Bosons with three-body repulsion on the body-centred cubic lattice at fixed chemical potential: moment bootstrap

Each site of the infinite body-centred cubic lattice holds any number of bosons, n = b†b. A site has 8 neighbours.
H = −Σ_⟨ij⟩ (b_i†b_j + h.c.) + 10 Σ n_i(n_i − 1) + (20/3) Σ n_i(n_i − 1)(n_i − 2) − 2 Σ n_i.
Bound e, the lowest energy per site over all particle numbers.

Bounds and proved ranges are rounded outwards (lower ends down, upper ends up). Gaps come from the rounded bounds.

For a first lower bound, dropping (b_i − b_j)†(b_i − b_j) ≥ 0 from every bond leaves 10n(n − 1) + (20/3)n(n − 1)(n − 2) − 10n on each site. For n = 0, 1, 2, … this convex function starts 0, −10, 0, 70, so e ≥ −10.

Trial states give the upper bounds −4.50 from a mean-field product with ⟨n⟩ = 0.80 and |⟨b⟩| = 0.76; −4.52 from a product of clusters of 4 sites.

The bootstrap works with the moments of a large periodic lattice's ground state, which stays a ground state when averaged over the space group, complex conjugation and the global phase. Let 1 be a neighbour of site 0, and average over the choices. Then
e = −2⟨n⟩ + 10⟨b†²b²⟩ + (20/3)⟨b†³b³⟩ − 8⟨b₀†b₁⟩.
Minimizing this under constraints that the ground state obeys gives a lower bound. For any operators O, the matrix ⟨O†O′⟩ is positive (positivity), and ⟨[H, O]⟩ = 0 (stationarity). As no O can lower the energy, the matrix G(O, O′) = ½⟨O†[H, O′] + O′†[H, O]⟩ is positive too (stability). For example,
G(b, b) = 2⟨n⟩ − 20⟨b†²b²⟩ − 20⟨b†³b³⟩ + 8⟨b₀†b₁⟩
G(b†, b†) = −2 + 38⟨n⟩ + 80⟨b†²b²⟩ + 20⟨b†³b³⟩ − 8⟨b₀†b₁⟩
G(n, n) = 8⟨b₀†b₁⟩
G(b², b²) = −16⟨b†²b²⟩ − 80⟨b†³b³⟩ − 40⟨b†⁴b⁴⟩ + 16⟨b₀†²b₀b₁⟩
G(b†b², b†b²) = −18⟨b†²b²⟩ − 138⟨b†³b³⟩ − 120⟨b†⁴b⁴⟩ − 20⟨b†⁵b⁵⟩ + 16⟨b₀†²b₀b₁⟩ + 8⟨b₀†³b₀²b₁⟩
G(b†², b†²) = 32 + 544⟨n⟩ + 976⟨b†²b²⟩ + 400⟨b†³b³⟩ + 40⟨b†⁴b⁴⟩ − 32⟨b₀†b₁⟩ − 16⟨b₀†²b₀b₁⟩
G(b, b†b²) = −18⟨b†²b²⟩ − 60⟨b†³b³⟩ − 20⟨b†⁴b⁴⟩ + 8⟨b₀†²b₀b₁⟩

The first rung is positivity for the operators 1, b₀², b₀³, and b, b† and n on site 0 and its 8 neighbours. Later rungs add stationarity and stability, which grow with the moments in use, and these groups of operators with their adjoints (not counting any that the first rung has):
hops (16 operators): b_i†b_j, n_j on bonds at site 0
cubics (82 operators): b_i, n_i b_i, n_i b_j, b_i†b_j² on the hops' bonds
pairs (33 operators): b_i², b_i b_j there
quartics (49 operators): b_i†²b_i², b_i†²b_i b_j, n_i n_j there
integers: ⟨O†(n₀ − m)(n₀ − m − 1)O′⟩ is positive, for m = 0…3 and O of degree 2 or less
Each dual certificate is checked in interval arithmetic. Its residual is controlled by a priori bounds ⟨b†ᵏbᵏ⟩ ≤ 1.5, 0.75, 0.52, 0.41, … for k = 1, 2, …, which follow from G(bᵏ, bᵏ) ≥ 0.

Each row keeps the earlier constraints. Where there was a choice, the first column shows the gap that each candidate would leave, and the best was taken. Gaps to −4.52 are relative to the size of the best trial state's hopping energy, which is 4.63.
gap if added | added | moments | largest matrix | e ≥ | gap | seconds (other candidates excluded)
– | first rung | 11 | 10 | −10.01 | 119% | 0.03
– | stationarity and stability | 22 | 10 | −10.01 | 119% | 0.03
hops 42%, cubics 16%, pairs 119%, quartics 108%, integers 118% | cubics | 81 | 50 | −5.25 | 16% | 0.1
hops 13%, pairs 16%, quartics 14%, integers 15% | hops | 137 | 50 | −5.10 | 13% | 0.2
pairs 13%, quartics 11%, integers 11% | quartics | 251 | 75 | −5.02 | 11% | 0.6
pairs 11%, integers 10% | integers | 251 | 75 | −4.99 | 10% | 0.8
– | pairs | 297 | 75 | −4.98 | 9.9% | 0.8
The last rung has 11 stationarity equations. Its gap is 13% without hops, 11% without stability, 11% without quartics, 11% without cubics, 11% without integers, 10% without pairs and still 9.9% without stationarity.

Some optimal moments of the first and last rungs follow. They are uncertified, and quantities at an optimum use their unrounded values. Extremizing a moment on the last rung, with the energy held below the best trial state's, proves a range for it. A dash marks a first-rung moment that isn't in e.
moment | first rung | last rung | proved range
⟨n⟩ | 1.00 | 0.84 | 0.61 to 1.03
⟨b†²b²⟩ | 0.00 | 0.16 | 0.05 to 0.33
⟨b₀†b₁⟩ | 1.00 | 0.62 | 0.46 to 0.75
⟨n₀n₁⟩ | – | 0.67 | 0.33 to 1.03
⟨b†³b³⟩ | 0.000 | 0.006 | −0.001 to 0.032
The bounds leave open whether the density is exactly 1. In all, −4.98 ≤ e ≤ −4.52. Fitted to the last rung's moments, the operator A ≈ b₀ + 1.22n₀b₀ − 0.21 Σ_j b_j + 0.064n₀ Σ_j b_j − 0.068 Σ_j n_j b_j has ⟨A†A⟩ = 0.0020 before rounding, against 0.84 for its first term alone, so its square is a nearly tight constraint.

With stationarity, stability, cubics, hops and quartics added, at other chemical potentials:
coefficient of Σ n | e ≥ | trial state's e | ⟨n⟩
3 | −1.52 | −1.27 | 0.32 to 0.68
−7 | −9.84 | −9.13 | 0.82 to 1.29
−12 | −15.79 | −14.75 | 0.99 to 1.53